Ising model on the tetragonal lattice of chains, with J₁, J₂, W and h

The infinite tetragonal lattice of chains consists of the integer points (x, y, z), with metric R² = 3x² + 3y² + z². Each site has a spin σ = ±1, and H = Σ J σᵢσⱼ + Σ W σᵢσⱼσₖ − Σ h σᵢ, counting each pair once, with couplings labelled by symmetry class. W acts on every image of the right triangle (0,0,0), (1,0,0), (0,0,1) (8 per site).

class | R² | example | pairs per site
1 | 1 | (0,0,0) to (0,0,1) | 1
2 | 3 | (0,0,0) to (1,0,0) | 2

Bound the ground-state energy per site, E₀, for (J₁, J₂, W, h) = (4, −2, 1, 4), (5, 1, −1, 1) and (3, 1, 1, 3).

With spatial averages M = ⟨σ⟩, C = ⟨σᵢσⱼ⟩ and T = ⟨σᵢσⱼσₖ⟩, the energy per site is E = J₁C₁ + 2J₂C₂ + 8WT − hM. An inequality that holds in every state of a small cluster can be averaged over all the cluster's symmetry images. That makes it a linear constraint on these moments in any configuration, periodic or not. Below, a, b, c, … are the values on a cluster's sites, in order, and brackets give the classes of their pairs. Each step adds a constraint that the last optimum violates, and minimizes E again. The steps were picked from a wider search, with the final certificate known.

For (4, −2, 1, 4), E = −4M + 4C₁ − 4C₂ + 8T. Term by term, E ≥ −20 at the moments (M, C₁, C₂, T) = (1, −1, 1, −1).
On the pair a (0,0,0), b (0,0,1) [in class 1], L₁ = ⟨(1−a)(1−b)⟩ = 1 − 2M + C₁ ≥ 0. It was −2 at the last optimum; now linear programming gives E ≥ −16 at (0, −1, 1, −1).
On the right triangle a (0,0,0), b (1,0,0), c (0,0,1) [ab in class 2; abc in T], ⟨(1−a)(1+b)(1−c) + (1+a)(1−b)(1−c)⟩ = 2 − 2M − 2C₂ + 2T, so L₂ = 1 − M − C₂ + T ≥ 0. It was −1; now E ≥ −12 at (0, −1, 0, −1).
On (0,0,0), (1,0,0), (0,0,1) [ac in class 1; abc in T], ⟨(1−a)(1+b)(1−c) + (1+a)(1+b)(1+c)⟩ = 2 + 2M + 2C₁ + 2T, so L₃ = 1 + M + C₁ + T ≥ 0. It was −1; now E ≥ −28/3 at (1/3, −1/3, −1/3, −1).
On the rectangle a (0,0,0), b (1,0,0), c (0,0,1), d (1,0,1), add these lines, whose means follow the arrows:
  ac + bd → 2C₁
  abc + abd + acd + bcd → 4T
Over 2⁴ states the least sum is −2, so L₄ = 1 + C₁ + 2T ≥ 0. It was −4/3; now E ≥ −8 at (0, −1, 1, 0).
The certificate is E + 8 = L₁ + 2L₂ + 3L₄ + 2(1 − C₂), in which no term is negative. From above, a search of periodic cells suggests σ = −1 only where z ≡ 0 mod 2 (2-site cell). Per cell 2 of 2 and 0 of 4 pairs are antiparallel, which matches the optimum, so E₀ = −8.
Relative to the ordering energy (a uniformly random configuration’s energy minus this one’s), 8, the gap went 150%, 100%, 50%, 17%, 0, and dropping one constraint reopens it to 50% (L₂) or 17% (L₄). Dropping just L₁ costs nothing. For general couplings the multipliers are (2J₁ − 8W + h)/4 on L₁, (8W + h − 2J₁)/2 on L₂, (2J₁ + 8W − h)/4 on L₄ and (2J₁ − 4J₂ − 8W − h)/2 on (1 − C₂). Varying h alone, the proof holds for 0 ≤ h ≤ 8. Above 8 the structure is beaten by σ = −1 only where 2x + 2y + z ≡ 0 mod 4 (4-site cell), with moments (1/2, 0, 0, −1/2).

For (5, 1, −1, 1), E = −M + 5C₁ + 2C₂ − 8T. With L₁ to L₄, E ≥ −15 at (0, −1, −1, 1).
On the sites of L₂, ⟨(1−a)(1−b)(1−c) + (1+a)(1+b)(1−c)⟩ = 2 − 2M + 2C₂ − 2T, so L₅ = 1 − M + C₂ − T ≥ 0. It was −1; now E ≥ −14 at (−1, −1, −1, 1).
On the sites of L₁, L₆ = ⟨(1+a)(1+b)⟩ = 1 + 2M + C₁ ≥ 0. It was −2; now E ≥ −13 at (0, −1, 0, 1).
On the sites of L₃, ⟨(1−a)(1−b)(1−c) + (1+a)(1−b)(1+c)⟩ = 2 − 2M + 2C₁ − 2T, so L₇ = 1 − M + C₁ − T ≥ 0. It was −1; now E ≥ −10 at (−1/3, −1/3, −1/3, 1).
On the sites of L₄, add:
  ac + bd → 2C₁
  −(abc + abd + acd + bcd) → −4T
Over 2⁴ states the least sum is −2, so L₈ = 1 + C₁ − 2T ≥ 0. It was −4/3; now E ≥ −7 at (0, −1, −1, 0).
The certificate is E + 7 = (1/2)L₁ + 4L₈ + (1/2)(1 + C₁) + 2(1 + C₂). Take σ = −1 only where x + y + z ≡ 0 mod 2 (2-site cell). Per cell 2 of 2 and 4 of 4 pairs are antiparallel, which matches the optimum, so E₀ = −7.
Relative to the ordering energy, 7, the gap went 114%, 100%, 86%, 43%, 0, and dropping one constraint reopens it to 43% (L₈). Dropping just L₁ costs nothing. The simpler choice of σ = +1 everywhere has moments (1, 1, 1, 1), so the certificate's nonzero terms are 1 + C₁ = 2 and 1 + C₂ = 2, and it lies (1/2)·2 + 2·2 = 5 above the lower bound.

For (3, 1, 1, 3), E = −3M + 3C₁ + 2C₂ + 8T. With L₁ to L₈, E ≥ −10 at (1, 1, −1, −1).
On (0,0,0), (1,0,0) [in class 2], L₉ = ⟨(1−a)(1−b)⟩ = 1 − 2M + C₂ ≥ 0. It was −2; now E ≥ −7 at (0, 1, −1, −1).
On the sites of L₃, ⟨(1−a)(1−b)(1+c) + (1+a)(1−b)(1−c)⟩ = 2 − 2M − 2C₁ + 2T, so L₁₀ = 1 − M − C₁ + T ≥ 0. It was −1; now E ≥ −19/3 at (0, 1/3, −1, −2/3).
On the sites of L₄, add:
  ab + cd → 2C₂
  abc + abd + acd + bcd → 4T
Over 2⁴ states the least sum is −2, so L₁₁ = 1 + C₂ + 2T ≥ 0. It was −4/3; now E ≥ −11/2 at (1/2, 0, 0, −1/2).
The certificate is E + 11/2 = (1/4)L₂ + 3L₄ + (11/8)L₉ + (7/8)L₁₁. Take σ = −1 only where 2x + 2y + z ≡ 0 mod 4 (4-site cell). Per cell 2 of 4 and 4 of 8 pairs are antiparallel, which matches the optimum, so E₀ = −11/2.
Relative to the ordering energy, 11/2, the gap went 82%, 27%, 15%, 0, and dropping one constraint reopens it to 24% (L₄) or 15% (L₁₁). Dropping just L₂ or L₉ costs nothing. For general couplings the multipliers are (8W + h − 2J₁ − 4J₂)/4 on L₂, J₁ on L₄, (2J₁ + 4J₂ − 8W + 3h)/8 on L₉ and (4J₂ + 24W − 6J₁ − h)/8 on L₁₁. Varying W alone, the proof holds for 7/8 ≤ W ≤ 19/8. Below 7/8 the structure is beaten by σ = −1 only where x + y + z ≡ 0 mod 2 (2-site cell), with moments (0, −1, −1, 0). Above 19/8 it is beaten by σ = −1 everywhere, with moments (−1, 1, 1, −1).

The searches whose results were kept took 1 s.